Foreseeing from small pieces where a 2-RDM bound needs help: two C–C π bonds and one C–O σ bond of the molecule NC#CO

The molecule C₂H₃NO (SMILES NC#CO, with its heavy atoms numbered from the left). Its heavy atoms lie in the xy plane. Bond lengths in Å: C2–C3 1.20; C3–O 1.32. We keep 6 electrons in 6 localized RHF/6-31G orbitals, and freeze the other 24. Filled in the mean field: 1 = σ(C3–O), 2 = π(C2–C3), 3 = πz(C2–C3). Empty: 4 = πz*(C2–C3), 5 = π*(C2–C3), 6 = σ*(C3–O).

H = Σ h_pq E_pq + ½ Σ (pq|rs)(E_pq E_rs − δ_qr E_ps), where E_pq = a_p†a_q + b_p†b_q, and a and b annihilate up and down electrons. Our bounds are for this finite model, defined by these rounded integrals, with h_pq = h_qp, (pq|rs) = (qp|rs) = (rs|pq) and all others zero. Repulsion integrals under 2 were replaced by their mean field. All energies are in millihartree.
h11 = −3375, h22 = −2546, h33 = −2482, h44 = −2201, h55 = −2091, h66 = −2203, h12 = 6, h15 = −2, h16 = −180, h25 = 220, h26 = 5, h34 = 237, h56 = 12
(11|11) = 832, (11|22) = 385, (11|33) = 352, (11|44) = 427, (11|55) = 381, (11|66) = 746, (22|22) = 495, (22|33) = 448, (22|44) = 456, (22|55) = 483, (22|66) = 408, (33|33) = 491, (33|44) = 486, (33|55) = 451, (33|66) = 375, (44|44) = 515, (44|55) = 467, (44|66) = 449, (55|55) = 507, (55|66) = 403, (66|66) = 722
(12|12) = 17, (13|13) = 12, (14|14) = 22, (15|15) = 18, (16|16) = 188, (23|23) = 20, (24|24) = 14, (25|25) = 133, (26|26) = 22, (34|34) = 135, (35|35) = 14, (36|36) = 17, (45|45) = 19, (46|46) = 37, (56|56) = 29
(11|12) = −3, (11|16) = −83, (11|25) = −121, (11|34) = −120, (11|56) = 3, (22|12) = 2, (22|16) = 78, (22|25) = −18, (22|34) = −15, (33|16) = 70, (33|25) = 12, (33|26) = −3, (33|34) = 15, (44|16) = 71, (44|25) = −16, (44|34) = −18, (55|12) = 2, (55|16) = 70, (55|25) = 17, (55|34) = 15, (66|12) = −2, (66|16) = −47, (66|25) = −123, (66|34) = −122, (66|56) = 2
(12|15) = −17, (12|25) = −2, (12|26) = 19, (12|56) = −21, (13|14) = −15, (13|36) = 14, (13|46) = −20, (14|36) = −17, (14|46) = 24, (15|25) = 3, (15|26) = −18, (15|56) = 21, (16|25) = −32, (16|34) = −31, (23|24) = −2, (23|35) = 2, (23|45) = 17, (24|35) = 14, (24|45) = −2, (24|46) = 2, (25|26) = −3, (25|34) = 106, (25|56) = 3, (26|56) = −23, (35|45) = 2, (36|46) = −22

We want to raise a lower bound on the energy E of the lowest singlet. In a large molecule, trying every condition would be too slow. Can small pieces of it, as in the method of increments, tell us which to add? The variational 2-RDM (two-electron reduced density matrix) lower bound, or bootstrap, is a semidefinite program. Its unknowns are the one- and two-body moments (expectation values), and it minimizes ⟨H⟩ under conditions that the true state meets. The moments that it finds, the minimizer, need not be those of any state. They can be taken real, and averaged over spin rotations and the changes of orbitals' signs that leave H unchanged. We start with the sum rules ⟨N⟩ = 6, ⟨E_pq N⟩ = 6⟨E_pq⟩ and ⟨S²⟩ = 0, and with ⟨O†O⟩ ≥ 0 for every O that removes two electrons (the P condition), adds two (Q) or moves one (G). At each step we try several further conditions, and keep the cheapest that gains at least half as much as the best.

For orbital 1, say, α1 = a1†a1, β1 = b1†b1, α1′ = 1 − α1, n1 = E11, m1 = 2 − n1, S1 is its spin, and z1, s1 and d1 project on zero, single and double occupation. A configuration lists the number of electrons in each orbital. The upper bound comes from a trial state, here the lowest singlet eigenvector, at −10423.413. Its main configurations, with their weights rounded down, are 222000 94.4%, 211110 1.8%, 220200 1.3%, 202020 1.2%, 022002 0.57%, 112011 0.09%. Numbers are computed in floating point unless they are called proved. Proved bounds are rounded outwards. Unproved energies and gains can be off by 1 in their last digit, as we round them so that they add up. Working uses the printed numbers, an expectation value given without working uses the unrounded moments, and a 0 may be a small number rounded.

We group each empty orbital with the filled one with which it has the largest exchange integral (pq|pq), which gives {1,6}, {2,5} and {3,4}. A piece is a few of these groups, with the other orbitals frozen at their mean-field occupations. P, Q and G are exact for two electrons or two holes, so the error starts with pairs of groups. We compare them with the lowest singlet of each such piece that has two to four empty orbitals.
piece | filled orbitals | largest integral that excites both | gap
{1,2,5,6} | σ(C3–O) and π(C2–C3) | (16|25) = −32 | 1.421
{1,3,4,6} | σ(C3–O) and πz(C2–C3) | (16|34) = −31 | 1.458
{2,3,4,5} | π(C2–C3) and πz(C2–C3) | (25|34) = 106 | 1.594
If these errors simply added, the whole bound's would be 4.473.

Step 1. P, Q and G give −10428.552, which leaves a gap of 5.139. We show a few of the moments, rounded, in units of 10⁻⁴. We mostly pick ones that differ a lot from the trial state's, or that a test below depends on.
moment | meaning | trial state | minimizer
z1 | σ(C3–O) empty | 61 | 78
m1m3 | holes in σ(C3–O) times holes in πz(C2–C3) | 17 | 109
m1n4 | holes in σ(C3–O) times electrons in πz*(C2–C3) | 19 | 121
m1n6 | holes in σ(C3–O) times electrons in σ*(C3–O) | 262 | 318
S1·S3 | spin correlation of σ(C3–O) and πz(C2–C3) | −7 | −13
E61² | a pair from σ(C3–O) to σ*(C3–O) | −1550 | −1685
E52E43 | electrons from π(C2–C3) to π*(C2–C3) and from πz(C2–C3) to πz*(C2–C3) | −2577 | −2819
Against the trial state, the minimizer changes the terms of H that move no electrons by +6.58. Among the others, it saves most on moving two electrons from π(C2–C3) and πz(C2–C3) to πz*(C2–C3) and π*(C2–C3) (−5.01), then a pair from σ(C3–O) to σ*(C3–O) (−2.54), then a pair from πz(C2–C3) to πz*(C2–C3) (−1.66).
With K = n4 + n5 + n6 electrons excited, ⟨K(K − 1)⟩/⟨K⟩ would be 1 for double excitations alone. It is 1.09 in the trial state and 1.36 in the minimizer, whose excitations come in larger bunches.

To find the numbered tests, we scan thousands of simple inequalities at the minimizer, and pick a few that it breaks, favouring short ones with a large estimated gain.

(1) X = β3′ + β6 − α1′ takes integer values, so X(X − 1) ≥ 0.
⟨½X(X − 1)⟩ = ⟨α1′ − α1′β3′ − α1′β6 + β3′β6⟩ = 80 − 32 − 79 + 14 = −17, which is impossible. The trial state gives 4.1.

(2) W = 2 S1·S3 + S1·S2 vanishes unless σ(C3–O) has an unpaired electron. If only orbital 3 has one too, W ≥ −3/2, and if only 2 has, W ≥ −¾. If both have, W is ¾ in the quartet and −¾ ± ½√3 in the doublets. So, rounding down, W ≥ −(13/8) s1.
⟨(13/8) s1 + 2 S1·S3 + S1·S2⟩ = (13/8)(4) + 2(−13) + (−9) = −28.5, which is impossible. The trial state gives 10.8.

Erdahl's T1 condition is ⟨O†O + OO†⟩ ≥ 0 for any sum O of products of three annihilators. The three-body terms cancel. T2 is like T1, but for products of a creator followed by two annihilators. Braces limit O to some orbitals. Doublet or quartet limits O to that spin. We can ask that a few orbitals have a positive reduced density matrix, with only the electron numbers and spins that the other orbitals can complete. Its higher moments are new unknowns, shared with any other condition on those orbitals.
A condition's cost is its number of Lagrange multipliers: one for an equation or inequality, and r(r + 1)/2 for each spin block with r rows, which makes 2034 for P, Q and G. Its gain is the rise in the bound when we add it and solve again. Its gain in its piece is defined in the same way, for the piece made of its own orbitals, with the conditions kept so far that lie there.
condition | cost | gain in its piece | gain
T1 on {1,2,5,6} | 220 | 1.404 | 1.267
T1 on {1,3,4,6} | 220 | 1.440 | 1.291
quartet T2 on {1,2,5,6} | 300 | 1.404 | 1.200
quartet T2 on {2,3,4,5} | 300 | 0.482 | 0.435
density matrix of {1,3,4,6} | 860 | 1.458 | 1.927
density matrix of {2,3,4,5} | 860 | 1.594 | 1.203
We keep T1 on {1,3,4,6}, and the gap falls to 3.848.

Step 2.
moment | meaning | trial state | minimizer
d6 | σ*(C3–O) doubly occupied | 62 | 75
m1m2 | holes in σ(C3–O) times holes in π(C2–C3) | 18 | 129
m2n6 | holes in π(C2–C3) times electrons in σ*(C3–O) | 22 | 142
S1·S5 | spin correlation of σ(C3–O) and π*(C2–C3) | 0 | 16
E52E43 | electrons from π(C2–C3) to π*(C2–C3) and from πz(C2–C3) to πz*(C2–C3) | −2577 | −2781
⟨K(K − 1)⟩/⟨K⟩ is 1.34, against 1.09 in the trial state.

The negative eigenvalues of the whole T1 matrix, over spin orbitals, add up to −616 in those units, with most weight on products of the orbitals 156 (9%), 235 (8%), 245 (8%) and 146 (7%). Those of T2 add up to −3086, led by 5†25 (4%), 2†16 (3%), 5†45 (3%) and 2†25 (3%).

(3) The spin of σ*(C3–O) can't pair fully with πz*(C2–C3) and π*(C2–C3) at once. They have spin j ≤ 1, and its product with a spin ½ is at least −(j + 1)/2. So S6·(S4 + S5) ≥ −s6.
⟨s6 + S4·S6 + S5·S6⟩ = 9 + (−11) + (−7) = −9, which is impossible. The trial state gives 5.4.

(4) The spin of π*(C2–C3) can couple to σ(C3–O) only while that holds one electron, and S1·S5 is −¾ in a singlet and ¼ in a triplet. So S1·S5 ≤ ¼ s1.
⟨¼ s1 − S1·S5⟩ = ¼(11) − 16 = −13.25, which is impossible. The trial state gives 4.9.

T2′ extends T2 by letting each of its two squares add its own single annihilators, on any of the same orbitals, to O.
condition | cost | gain in its piece | gain
T1 on {1,2,5,6} | 220 | 1.404 | 1.360
quartet T2 on {1,2,5,6} | 300 | 1.404 | 0.827
quartet T2 on {1,3,4,6} | 300 | 0.000 | 0.217
quartet T2 on {2,3,4,5} | 300 | 0.482 | 0.318
density matrix of {1,3,4,6} | 860 | 0.018 | 0.636
density matrix of {2,3,4,5} | 860 | 1.594 | 1.188
T2′ on {1,3,4,6} | 2928 | 0.016 | 0.421
We keep T1 on {1,2,5,6}, and the gap falls to 2.488.

Step 3.
moment | meaning | trial state | minimizer
S2·S3 | spin correlation of π(C2–C3) and πz(C2–C3) | −56 | −79
S2·S4 | spin correlation of π(C2–C3) and πz*(C2–C3) | 38 | 56
S4·S5 | spin correlation of πz*(C2–C3) and π*(C2–C3) | −56 | −79
E43² | a pair from πz(C2–C3) to πz*(C2–C3) | −2345 | −2441
E52E43 | electrons from π(C2–C3) to π*(C2–C3) and from πz(C2–C3) to πz*(C2–C3) | −2577 | −2750

condition | cost | gain in its piece | gain
quartet T2 on {2,3,4,5} | 300 | 0.482 | 0.130
density matrix of {1,2,5,6} | 860 | 0.017 | 0.293
density matrix of {2,3,4,5} | 860 | 1.594 | 0.906
T2′ on {1,2,5,6} | 2928 | 0.016 | 0.138
T2′ on {1,3,4,6} | 2928 | 0.016 | 0.102
T2′ on {2,3,4,5} | 2928 | 1.191 | 0.420
We keep the density matrix of {2,3,4,5}, and the gap falls to 1.582.

In one more step we solve with 4 conditions, but the one that we would keep narrows the gap by under 1%. We stop without it.

At one of the three steps, a condition with the largest gain in its piece also gained most in the whole. These three additions cost 1300. Leaving out each addition in turn would lose 0.883, 1.078 and 0.906. For comparison, P, Q and G would leave 1.491 with all of T1 at a cost of 2695, or 0.433 with all of T2′ at a cost of 30201.

For the conditions that we kept, the Lagrange multipliers write H as a constant plus terms with nonnegative expectation values (a sum-of-squares certificate, too long to print). Rounding them and the trial state, checking in exact arithmetic and rounding the result outwards proves −10424.995 ≤ E ≤ −10423.413.
Evaluating the certificate in the trial state shows where the remaining gap is, rounded so as to add up: 0.056 in P, 0.158 in Q, 0.461 in G, 0.312 in T1 on {1,3,4,6}, 0.341 in T1 on {1,2,5,6} and 0.254 in the density matrix of {2,3,4,5}.